Slicing a valley into transverse oscillators

A particle in two dimensions has H = −∇² + V with V = (x² + 2)²y² (ħ²/2m = 1). E₀ is its lowest energy. Bound E₀ from below by solving for y at fixed x, and from above by a trial state.

At fixed x the y oscillator has energy at least x² + 2. So E₀ is at least the lowest level of a particle on the line, for which now V = x² + 2. That confines, though the valley's floor is flat. Its ground state is even, so work on x > 0. For real W(x), integrating ‖ψ′ + Wψ‖² by parts gives H = A†A + U, with A = d/dx + W and U = V + W′ − W² (W(0) = 0 leaves no boundary term). As A†A ≥ 0, E₀ ≥ inf U, and a number lies under U if the difference can be written with no negative term.

With W = ax, U = (1 − a²)x² + a + 2, and inf U is largest near a = 1.00. For W = x,
  W′ = 1 and W² = x²
  U = 3
so E₀ ≥ 3.

Upper bound, in the plane. Under ψ², let x and y be independent Gaussians with variances α and β, and means 0. The Gaussian has ⟨H⟩ = 1/(4α) + 1/(4β) + β(3α² + 4α + 4), and α = 2/5 and β = 1/5 give E₀ ≤ 5/8 + 5/4 + 152/125 = 3091/1000 = 3.091.

So 3.000 ≤ E₀ ≤ 3.091, a gap of 3.0% of the zero-point energy. Numerically (uncertified) E₀ ≈ 3.0198. On the same scale the lower bound misses it by 0.66%, and the upper by 2.4%. The problem on the line has its level near 3.0000, so slicing causes 100% of the best lower bound's miss.